Cutting 1H-azepine into fragments: lower bounds in the Hubbard model

The molecule is C₆H₇N, with the SMILES C1=CC=CNC=C1. Its seven heavy atoms, numbered in that order, have one π orbital each, and the seven bonds are 1–2–…–7 and 1–7. The Hamiltonian is H = −t Σ hᵢⱼ + Σ εᵢnᵢ + U Σ nᵢ↑nᵢ↓, where hᵢⱼ = Σσ (c†ᵢσ cⱼσ + h.c.) hops along a bond. Here t = 1 and U = 2, so energies are in units of t. The site energy εᵢ is −2.5 on nitrogen 5, and 0 elsewhere.

We bound E₀, the lowest energy of this finite lattice model with eight π electrons, using interacting pieces of at most four atoms.

Bounds are rounded outwards (lower ones down, upper ones up). Gaps and percentages come from the printed numbers.

From above, the best determinant found, which breaks spin symmetry with |n↑ − n↓| up to 0.52, gives −7.683 and a Lanczos vector of spin 0 over 1225 determinants gives E₀ ≤ −8.092, with a hopping energy of −7.26. For a lower bound, put xᵢ = nᵢ − 1 and qᵢ = xᵢ²/2. Since Σxᵢ = 1, the on-site terms equal 2Σqᵢ − 2.5x₅ − 1.5, and any multiple μ(Σxᵢ − 1) can be subtracted. If H is cut into pieces, E₀ is at least the sum of their lowest eigenvalues, each taken over all electron numbers N and spins S (Anderson's bound).

Start with the stars (an atom and its neighbours). Each term is shared equally among those of the seven pieces that contain it. Here μ = 0, which leaves a constant of −1.5. Like pieces share a row.

piece | how many | N, S | energy ≥
−(1/2)(h₁₂ + h₂₃) + (2/3)(q₁ + q₂ + q₃) | 4 | 3, 1/2 | −1.052
−(1/2)(h₃₄ + h₄₅) + (2/3)(q₃ + q₄ + q₅) − (5/6)x₅ | 2 | 4, 0 | −1.440
−(1/2)(h₄₅ + h₅₆) + (2/3)(q₄ + q₅ + q₆) − (5/6)x₅ | 1 | 3, 1/2 | −1.210

So E₀ ≥ −1.5 − 4×1.052 − 2×1.440 − 1.210 = −9.798. The pieces' ground states disagree: ⟨h₄₅⟩ is 0.82 in {3, 4, 5} but 1.27 in {4, 5, 6} (the symmetry-averaged trial state has 0.55), and ⟨q₅⟩ is 0.253 in {4, 5, 6} but 0.419 in {5, 6, 7} (the trial state has 0.422). Moving a little of a term to the piece where it contributes the higher energy raises the sum.

The next table tunes the shares, then adds a free-electron piece that spans the whole graph (its minimum is −Σ|one-electron levels|), and then lets overlapping pieces trade terms Sᵢ·Sⱼ, xᵢxⱼ and longer hops that cancel in the sum. Each entry has its own tuned μ.

pieces | how many | atoms in each | equal | tuned | free piece | trades | gap/hopping energy | seconds
bonds | 7 | 2 | −11.917 | −11.638 | −9.388 | −9.388 | 18% | 0.9
stars | 7 | 3 | −9.734 | −9.250 | −8.819 | −8.678 | 8.1% | 1.4
connected sets of four | 7 | 4 | −9.350 | −8.829 | −8.624 | −8.318 | 3.1% | 2.3

For the connected sets of four, the three steps remove 41%, 16% and 24% of the equal shares' gap.

Here is a whole certificate on the connected sets of four, with the shares from the column “trades” rounded. Here μ = 0.21, which leaves a constant of −1.29. Copies are images under the symmetry (1↔2, 3↔7, 4↔6). A piece's slack is its mean in the symmetry-averaged trial state less its bound.

piece | copies | N, S | energy ≥ | slack
−0.25h₁₂ − 0.01(h₁₃ + h₂₄) − 0.09h₁₄ − 0.24(h₂₃ + h₃₄) − 0.01q₁ + 0.86q₂ + 0.8q₃ + 0.01x₁ − 0.08x₂ − 0.1x₃ − 0.16(x₁x₂ + x₃x₄) + 0.01x₁x₃ + 0.27x₂x₃ + 0.1x₂x₄ − 0.08S₁·S₂ + 0.03(S₁·S₃ + S₂·S₄) + 0.08S₂·S₃ − 0.05S₃·S₄ | 2 | 4, 1 | −0.571 | 0.038
−0.43h₁₂ − 0.3(h₁₇ + h₂₃) − 0.1h₃₇ + 1.19(q₁ + q₂) − 0.03(q₃ + q₇) − 0.12(x₁ + x₂) + 0.01(x₃ + x₇) + 0.32x₁x₂ − 0.01(x₁x₃ + x₂x₇) − 0.08(x₁x₇ + x₂x₃) + 0.16S₁·S₂ − 0.03(S₁·S₃ + S₂·S₇) − 0.08(S₁·S₇ + S₂·S₃) | 1 | 5, 1/2 | −0.871 | 0.024
−0.16(h₁₅ + h₅₇) − 0.07h₁₆ − 0.35h₁₇ − 0.46h₅₆ − 0.61h₆₇ − 0.04q₁ + 0.58q₅ + 1.91q₆ + 1.22q₇ − 0.02x₁ − 0.4x₅ − 0.14x₆ − 0.17x₇ − 0.1x₁x₆ − 0.19x₁x₇ + 0.02x₅x₆ + 0.03x₅x₇ + 0.18x₆x₇ − 0.03S₁·S₆ − 0.18S₅·S₆ + 0.01S₅·S₇ + 0.06S₆·S₇ | 2 | 5, 1/2 | −1.118 | 0.030
−0.02h₃₄ − 0.01h₃₆ − 0.14h₄₅ − 0.04h₄₆ − 0.12h₅₆ + 0.01(q₃ + q₆) + 0.08q₄ + 0.42q₅ + 0.02x₃ − 0.03x₄ − 0.59x₅ − 0.04x₆ − 0.02(x₃x₄ + x₄x₅) − 0.03x₃x₅ − 0.01(S₃·S₄ + S₃·S₅) + 0.09(S₄·S₅ + S₅·S₆) | 2 | 6, 0 | −0.489 | 0.015
−0.07h₁₂ + 0.01(h₁₃ + h₂₇ + h₃₆ + h₄₇) + 0.09(h₁₄ + h₂₆) + 0.16(h₁₅ + h₂₅ + h₃₅ + h₅₇) + 0.08(h₁₆ + h₂₄ + h₄₆) − 0.11(h₁₇ + h₂₃) − 0.13(h₃₄ + h₆₇) + 0.1h₃₇ − 0.28(h₄₅ + h₅₆) + 0.03(x₃ + x₇) − 0.73x₅ | 1 | free | −1.845 | 0.081

So E₀ ≥ −1.29 − 2×0.571 − 0.871 − 2×1.118 − 2×0.489 − 1.845 = −8.362. The slacks of all copies add up to 0.271, which is this certificate's gap up to rounding, and 30% of that lies in the free piece. The best entry in the table of all the cuts gives −8.318 ≤ E₀ ≤ −8.092.